Four particles on a line with contact forces, of masses 1, 1, 6 and 3

In the 1D continuum (ħ = 1), four particles with masses 1, 1, 6 and 3 have
H = p₁²/2 + p₂²/2 + p₃²/12 + p₄²/6 − δ(x₁₂) − δ(x₁₃) − 2δ(x₁₄) − δ(x₂₃) − 2δ(x₂₄) − δ(x₃₄).
E is the bottom of the spectrum at zero total momentum, with no exchange symmetry imposed. Here xᵢⱼ = xᵢ − xⱼ.

Final and intermediate bounds are rounded outwards (lower ones down, upper ones up). Percentage gaps come from the printed bounds.

1. Pairs. If the momentum k is conjugate to a separation x, the lowest level of ak² − gδ(x) is −g²/(4a). A sum of such terms is at least the sum of their minima, and repulsions can be dropped. If each particle splits its kinetic energy equally among its pairs, they get a = 1/3, 7/36, 2/9, 7/36, 2/9, 1/12, and E ≥ −(1/(1/3) + 2/(7/36) + 2·4/(2/9) + 1/(1/12))/4 = −429/28 ≥ −15.322.

2. Local energy. The kinks of ψ = exp(−(1/14)(7|x₁₂| + 12|x₁₃| + 21|x₁₄| + 12|x₂₃| + 21|x₂₄| + 28|x₃₄|)) cancel every δ. With the particles in a given order, ψ decays along each gap at a rate that sums the coefficients across it. Let Q = Σ (change of rate at a particle)²/(its mass). With rates in units of 1/14, Hψ/ψ = −(1/392)Q. Up to symmetry the orders are
1234: rates 40, 66, 70; Q = 40² + 26² + 4²/6 + 70²/3 = 3912
1243: rates 40, 66, 52; Q = 40² + 26² + 14²/3 + 52²/6 = 2792
1324: rates 40, 68, 70; Q = 40² + 28²/6 + 2² + 70²/3 = 3368
1342: rates 40, 68, 40; Q = 40² + 28²/6 + 28²/3 + 40² = 3592
1423: rates 40, 68, 52; Q = 40² + 28²/3 + 16² + 52²/6 = 2568
3124: rates 52, 68, 70; Q = 52²/6 + 16² + 2² + 70²/3 = 2344
By Barta's inequality the worst order, 1234, gives E ≥ −(1/392)·3912 = −489/49 ≥ −9.980.

3. The same ψ as a trial state. An order's weight is its relative multiplicity (1 unless marked) over the product of its rates:
Σ weights = 1/184800 + 1/137280 + 1/190400 + 1/108800 + 1/141440 + 1/247520 ≤ 0.000038250,
Σ weights·Q = 3912/184800 + 2792/137280 + 3368/190400 + 3592/108800 + 2568/141440 + 2344/247520 ≥ 0.11983,
so E ≤ −(1/392)·0.11983/0.000038250 ≤ −7.991.

Result: −9.980 ≤ E ≤ −7.991. Relative to the trial state's total binding, 7.991, the gaps are 91.7% (equal shares) and 24.9% (local energy). Orders equivalent to 1234 hold 14.1% of ψ², and those equivalent to 1342, with the largest weight, hold 24.0%.

The same argument bounds each pair of fragments. Their largest Q add up to one of these values, each shown for one split:
234 and 1: 33² + 16²/6 + 49²/3 = 1932
124 and 3: 28² + 14² + 42²/3 = 1568
123 and 4: 19² + 19² = 722
34 and 12: 28²/6 + 28²/3 + 7² + 7² = 490
24 and 13: 21² + 21²/3 + 12² + 12²/6 = 756
So the break-up threshold is at least −(1/392)·1932 ≥ −4.929, and the cluster is bound by at least 3.062.

Second case. Four particles with masses 1, 1, 3 and 6 have
H = p₁²/2 + p₂²/2 + p₃²/6 + p₄²/12 − 2δ(x₁₂) − 4δ(x₁₃) − δ(x₁₄) − 4δ(x₂₃) − δ(x₂₄).

1. Pairs. If each particle splits its kinetic energy equally among its attractive pairs, they get a = 1/3, 1/4, 5/24, 1/4, 5/24, and E ≥ −(4/(1/3) + 2·16/(1/4) + 2/(5/24))/4 = −37.4.

2. Local energy. The kinks of ψ = exp(−(1/7)(7|x₁₂| + 21|x₁₃| + 6|x₁₄| + 21|x₂₃| + 6|x₂₄|)) cancel every δ. With rates in units of 1/7, Hψ/ψ = −(1/98)Q. Up to symmetry the orders are
1234: rates 34, 54, 12; Q = 34² + 20² + 42²/3 + 12²/6 = 2168
1243: rates 34, 54, 42; Q = 34² + 20² + 12²/6 + 42²/3 = 2168
1324: rates 34, 34, 12; Q = 34² + 22² + 12²/6 = 1664
1342: rates 34, 34, 34; Q = 34² + 34² = 2312
1423: rates 34, 34, 42; Q = 34² + 8² + 42²/3 = 1808
3124: rates 42, 34, 12; Q = 42²/3 + 8² + 22² + 12²/6 = 1160
By Barta's inequality the worst order, 1342, gives E ≥ −(1/98)·2312 = −1156/49 ≥ −23.60.

3. The same ψ as a trial state.
Σ weights = 1/22032 + 1/77112 + 1/13872 + 1/39304 + 1/48552 + 1/17136 ≤ 0.00023485,
Σ weights·Q = 2168/22032 + 2168/77112 + 1664/13872 + 2312/39304 + 1808/48552 + 1160/17136 = 1067/2601 ≥ 0.41022,
so E ≤ −(1/98)·0.41022/0.00023485 ≤ −17.82.

Result: −23.60 ≤ E ≤ −17.82. Relative to the trial state's total binding, 17.82, the gaps are 110% (equal shares) and 32.4% (local energy). Orders equivalent to 1342 hold 10.8% of ψ², and those equivalent to 1324, with the largest weight, hold 30.7%.

The same argument bounds each pair of fragments. Their largest Q add up to one of these values, each shown for one split:
234 and 1: 27² + 21²/3 + 6²/6 = 882
124 and 3: 13² + 13² = 338
123 and 4: 28² + 14² + 42²/3 = 1568
34 and 12: 7² + 7² = 98
24 and 13: 6² + 6²/6 + 21² + 21²/3 = 630
So the break-up threshold is at least −(1/98)·1568 = −16, and the cluster is bound by at least 1.82.